Bound states of a waveguide dead end with one lead

· · A B C · ↑
D · E · F G H
I J K L M · ·
N · O · P · ·
Q · · · · · ·

A to Q are unit squares. The arrow continues its row or column to infinity. With hard walls, bound the eigenvalues λₙ of −∇² below the continuum.

Bounds are rounded outwards (lower ones down, upper ones up). Gaps and binding energies come from the printed numbers.

The lead is 1 wide, so the continuum's edge is π² = 9.869604. Cutting off the lead and separating these pieces, with Neumann conditions on all sides that aren't entirely wall, can only lower any level that lies below the edge:

piece | size | hard on | levels/π²
ABC | 3×1 | left, right, top | (1/3)² + (1/2)² = 13/36; (2/3)² + (1/2)² = 25/36; too high: 1 + (1/2)² = 5/4
D | 1×1 | left, right, top | too high: 1 + (1/2)² = 5/4
E | 1×1 | left, right | too high: 1 + 0 = 1
F, I | 1×1 | left | (1/2)² + 0 = 1/4; too high: (1/2)² + 1 = 5/4
G, J, L | 1×1 | bottom, top | too high: 0 + 1 = 1
H | 1×1 | right, bottom | (1/2)² + (1/2)² = 1/2; too high: (1/2)² + (3/2)² = 5/2
K | 1×1 | no side | 0 + 0 = 0; too high: 0 + 1 = 1
M | 1×1 | right | (1/2)² + 0 = 1/4; too high: (1/2)² + 1 = 5/4
NQ | 1×2 | left, right, bottom | too high: 1 + (1/4)² = 17/16
O, P | 1×1 | left, right, bottom | too high: 1 + (1/2)² = 5/4

With seven values below 1, at most seven levels lie there. Hard walls around IJKLM give 26/25, too high to show binding.

Cut each lead off. A hard wall at the cut raises the levels. A Robin wall with the coefficient κ = √(t − ε), where t is that lead's threshold, can only lower any level that lies below the energy ε. With ε at the edge, finite elements (Lehmann–Goerisch from below, Ritz from above) bracket the count:

lead kept, in widths | Robin levels ≥ | hard levels ≤ | count | time
0 | 6.474, 7.133, 8.088, 8.316, 8.837, 9.604, 11.37 | 6.476, 7.179, 8.094, 8.789, 9.539, 11.04 | 5 to 6 | 0.9 s
1/2 | 6.474, 7.162, 8.091, 8.731, 9.027, 9.620, 11.32 | 6.476, 7.169, 8.093, 8.778, 9.472, 10.13 | 5 to 6 | 1.0 s
3/2 | 6.474, 7.165, 8.091, 8.760, 9.197, 9.637, 10.98 | 6.476, 7.167, 8.093, 8.767, 9.303, 9.713, 11.36 | 6 | 0.8 s

Putting ε at each level gives the lower bounds below, and trial tails that decay at the rate κ give the upper ones. Binding is the edge minus the upper bound.

n | κ | lower | upper | binding/edge | gap/binding
1 | 1.842 | 6.47462 | 6.47526 | 34.4% | 0.019%
2 | 1.644 | 7.16540 | 7.16582 | 27.4% | 0.016%
3 | 1.332 | 8.09242 | 8.09253 | 18.0% | 0.0062%
4 | 1.051 | 8.76382 | 8.76398 | 11.2% | 0.014%
5 | 0.7894 | 9.24606 | 9.24622 | 6.32% | 0.026%
6 | 0.459 | 9.65853 | 9.65877 | 2.14% | 0.11%

So exactly six levels lie below the edge. The maps give the trial probabilities in percent (uncertified), with the sign of ψ, or ± where both signs matter.

n = 1, with under 1% in the lead:
 ·  ·  1 <1 <1  ·  ·
<1  ·  8  ·  1 <1 <1
 1  9 62  9  3  ·  ·
<1  ·  6  · <1  ·  ·
<1  ·  ·  ·  ·  ·  ·

n = 2, with under 1% in the lead (rounding makes the sum 99%):
  ·   ·  <1  +1  +9   ·   ·
 <1   ·  <1   · +41  +9  +1
 <1  −1  −4  +4 +27   ·   ·
 <1   ·  <1   ·  +2   ·   ·
 <1   ·   ·   ·   ·   ·   ·

n = 3, with under 1% in the lead:
  ·   ·  <1  <1  <1   ·   ·
 +8   ·  −1   ·  <1  <1  <1
+61 +13  −3  −1  <1   ·   ·
+12   ·  <1   ·  <1   ·   ·
 +1   ·   ·   ·   ·   ·   ·

n = 4, with 1% in the lead:
  ·   ·  −9 −12 −17   ·   ·
 <1   ·  −3   ·  −8  −4  −3
 <1  <1  ±1  +9 +28   ·   ·
 <1   ·  <1   ·  +5   ·   ·
 <1   ·   ·   ·   ·   ·   ·

n = 5, with 22% in the lead:
  ·   · −13  −9  −3   ·   ·
 <1   ·  −4   ·  ±1 +13 +33
 <1  <1  +1  <1  −1   ·   ·
 <1   ·  <1   ·  <1   ·   ·
 <1   ·   ·   ·   ·   ·   ·

n = 6, with 14% in the lead:
  ·   · +29  +8  −4   ·   ·
 <1   · +10   ·  −8  ±2 +10
 <1  −1  −2  +2  +7   ·   ·
 <1   ·  −1   ·  +2   ·   ·
 <1   ·   ·   ·   ·   ·   ·